Partition function of an Ising ferromagnet on a preferential-attachment graph

Spins σ = ±1 on sites a to j have H = −ΣJσσ′ over 16 bonds.
J = 1: ac, ae, ag, ai, bc, bd, bh, de, df, eg, ei, ij
J = 2: aj, cd, ch
J = 3: af
Bound ln Z at kT = 3.

Bounds are rounded outwards (lower ones down, upper ones up), and the gaps between them come from the printed numbers.

As a trial state, keep only the tree ae, af, ai, aj, bc, cd, ch, df, eg. Correlations multiply along it, with t₁ = tanh(1/3) = 0.3215, t₂ = tanh(2/3) = 0.5828 and t₃ = tanh(1) = 0.7616, so the other bonds' J⟨σσ⟩ are: ac via fd, t₁t₂t₃; ag via e, t₁²; bd via c, t₁t₂; bh via c, t₁t₂; de via fa, t₁²t₃; ei via a, t₁²; ij via a, t₁t₂. Gibbs–Bogoliubov adds (2t₁² + 3t₁t₂ + t₁²t₃ + t₁t₂t₃)/T to 10 ln 2 + 5 ln cosh(1/3) + ln cosh(1) + 3 ln cosh(2/3), so ln Z ≥ 8.590. Retuning the tree's correlations gives 8.896, with ae moving most, to 0.72.

If a random tree contains each bond with probability ρ, then H is the mean of tree models with couplings J/ρ, and convexity bounds ln Z from above. With the two trees
ae, af, aj, bd, bh, cd, df, eg, ei
ac, af, ag, ai, bc, cd, ch, de, ij
equally likely, ln Z ≤ 10 ln 2 + 7 ln cosh(2/3) + ln cosh(1) + ln cosh(4/3) ≤ 9.525. Weighting all spanning trees by Π|J| makes ρ = |J| times the effective resistance: it runs from about 0.37 on ae to about 0.84 on af. The unrounded values give 9.508.

Any n sites can hold Σρ ≤ n − 1, and within that limit the best ρ evens out |J|/ρ. Taking the densest part each time, and then contracting it, gives af, with Σ|J| = 3 for one tree bond; then the bonds among b, c, d, h, with Σ|J| = 7 for three tree bonds; then ac, ae, ai, aj, de, df, ei, ij, with Σ|J| = 9 for four tree bonds; then ag, eg, with Σ|J| = 2 for one tree bond. So ln Z ≤ 10 ln 2 + ln cosh(1) + 3 ln cosh(7/9) + 4 ln cosh(3/4) + ln cosh(2/3) ≤ 9.435, whatever the signs.

Splitting Z by the relative signs of some spins merges them into one, which feels the sum of their fields. Each line bounds one branch's ln Z with its own best ρ, after any constant ΣJσσ′/T among the merged spins.
a = d: field b + 3c + 2e + 4f + g + i + 2j; 9 ln 2 + ln cosh(4/3) + ln cosh(1) + 2 ln cosh(5/6) + 3 ln cosh(7/9) + ln cosh(2/3) ≤ 9.0418
a = −d: field −b − c + 2f + g + i + 2j; 9 ln 2 + 6 ln cosh(2/3) + 2 ln cosh(1/2) ≤ 7.7235
a = d = i: field b + 3c + 3e + 4f + g + 3j; 1/3 + 8 ln 2 + ln cosh(4/3) + 3 ln cosh(1) + 2 ln cosh(5/6) + ln cosh(2/3) ≤ 8.7211
a = d = −i: field b + 3c + e + 4f + g + j; −1/3 + 8 ln 2 + ln cosh(4/3) + ln cosh(1) + 2 ln cosh(5/6) + 2 ln cosh(1/2) + ln cosh(1/3) ≤ 7.2742
a = −d = i: field −b − c + e + 2f + g + 3j; 1/3 + 8 ln 2 + ln cosh(1) + 4 ln cosh(2/3) + 2 ln cosh(1/2) ≤ 7.3825
a = −d = −i: field −b − c − e + 2f + g + j; −1/3 + 8 ln 2 + 4 ln cosh(2/3) + 2 ln cosh(1/2) + ln cosh(1/3) ≤ 6.3366
The table sums Z over these branches and those of further splits, giving each its own retuned tree for the lower bound. The spins are picked greedily for the upper bound, in an untimed search. Gaps are relative to ln Z − 10 ln 2, which by enumeration is 2.133.
spins merged | ln Z ≥ | ln Z ≤ | gap | time
ad | 8.969 | 9.279 | 15% | 0.08 s
adi | 9.004 | 9.185 | 8.5% | 0.1 s
adih | 9.036 | 9.111 | 3.5% | 0.2 s
adihe | 9.060 | 9.077 | 0.80% | 0.2 s
adiheb | 9.063 | 9.064 | 0.047% | 0.06 s

Of five rings of 3 bonds, none is frustrated; of six rings of 4 bonds, none is frustrated. Enumeration gives the levels −21 (×2), −17 (×2), −15 (×10), −13 (×12), … and ln Z = 9.064. Bethe's choice ρ = 1 gives 8.642, which the bounds already show to be too low. At other temperatures, without branching, ln Z is bounded as follows.
T | tree ≥ | exact | reweighted ≤
12 | 7.02 | 7.05 | 7.11
6 | 7.34 | 7.43 | 7.61
3/2 | 14.86 | 14.89 | 15.11
3/4 | 28.69 | 28.70 | 28.72